Frustrating spins 1 on an 8-site fragment of the kagome lattice

All 8 sites have spin s = 1. H = Σ J Sᵢ·Sⱼ over 10 bonds:
J = 1 on 1–4, 2–6, 3–4, 4–5, 5–6, 6–7, 6–8
J = x on 1–3, 2–5, 7–8
As x rises from 0, bound the first point x* at which the ground state's total spin changes.

Bounds are rounded outwards (lower ones down, upper ones up), and the intercepts and slopes of the states' lines are rounded up. Percentages come from the printed bounds.

Write H = A + xB. For x ≤ 0, Lieb–Mattis applies to the sublattices {1,2,3,5,7,8} and {4,6}, of spins 6×1 = 6 and 2×1 = 2, so S = 4. Let E be the lowest energy with S = 4, and F that of the other 8 sectors. Certified diagonalization (<0.1 s) gives, at x = 0:
S | multiplets | energy ≥ | slope ⟨B⟩ ≤
0 | 91 | −7.189 | 0.968
1 | 232 | −7.743 | 1.934
2 | 280 | −8.191 | 2.448
3 | 238 | −8.564 | 2.715
4 | 154 | −8.905 | 2.939
5 | 76 | −6.026 | 2.950
6 | 28 | −2.329 | 2.949
7 | 7 | 1.875 | 2.983
The one sector left out has energy ≥ 6.999.

Split B into solvable pieces:
  S₁·S₃ ≥ −1×(1 + 1) = −2
  S₂·S₅ ≥ −1×(1 + 1) = −2
  S₇·S₈ ≥ −1×(1 + 1) = −2
So B ≥ −2 − 2 − 2 = −6. By Weyl, F ≥ −8.564 − 6x while E's state at x = 0 gives E ≤ −8.904 + 2.939x, so x* ≥ 0.34/8.939 ≥ 0.0380.

E and F are concave, so they lie above their chords and below their states' lines ⟨A⟩ + x⟨B⟩. The spin holds while one of E's lines is under F's chords, and has changed once one of F's lines is under E's chords. A coarse scan first finds the spin changed at x = 1, so start there.
x = 1: E ≥ −6.022 with line −8.801 + 2.78x, and F ≥ −8.808 (S = 0) with line −5.218 − 3.588x.
  −8.904 + 2.939x minus F's chord is −0.34 at 0 and 2.843 at 1, so x* ≥ 1×0.34/3.183 ≥ 0.10.
  −5.218 − 3.588x minus E's chord is 3.687 at 0 and −2.784 at 1, so x* ≤ 1×3.687/6.471 ≤ 0.57.
x = 0.3: E ≥ −8.026 with line −8.9 + 2.917x, and F ≥ −7.81 (S = 3) with line −8.477 + 2.228x.
  [0, 0.3] is safe: at worst, at 0.3, −8.024 < −7.810.
  −8.9 + 2.917x minus F's chord is −0.2149 at 0.3 and 2.825 at 1, so x* ≥ 0.3 + 0.7×0.2149/3.0399 ≥ 0.34.
x = 0.5: E ≥ −7.445 with line −8.891 + 2.894x, and F ≥ −7.429 (S = 3) with line −7.877 + 0.897x.
  [0.3, 0.5] is safe: at worst, at 0.5, −7.444 < −7.429.
  −8.891 + 2.894x minus F's chord is −0.015 at 0.5 and 2.811 at 1, so x* ≥ 0.5 + 0.5×0.015/2.826 ≥ 0.5026.
  −7.877 + 0.897x minus E's chord is 0.0165 at 0.5 and −0.958 at 1, so x* ≤ 0.5 + 0.5×0.0165/0.9745 ≤ 0.5085.
x = 0.51: E ≥ −7.4159 with line −8.891 + 2.8925x, and F ≥ −7.4346 (S = 2) with line −6.8078 − 1.2286x.
  −8.891 + 2.8925x minus F's chord is −0.01575 at 0.5 and 0.018775 at 0.51, so x* ≥ 0.5 + 0.01×0.01575/0.034525 ≥ 0.5045.
  −6.8078 − 1.2286x minus E's chord is 0.0229 at 0.5 and −0.018486 at 0.51, so x* ≤ 0.5 + 0.01×0.0229/0.041386 ≤ 0.5056.

So 0.5045 ≤ x* ≤ 0.5056. The width is 0.22% of the lower end, and Weyl's bound reached 7.5% of that end. To first order in x, S = 0 would cross at (−7.189 + 8.905)/(2.939 − 0.968) ≈ 0.871. Classical spins start to cant near 0.500. Further diagonalization finds a ground state with S = 2 at x = 0.507; S = 0 at x = 1 and 1.5; S = 1 at x = 2 and 3; S = 0 at x = 5 and 10.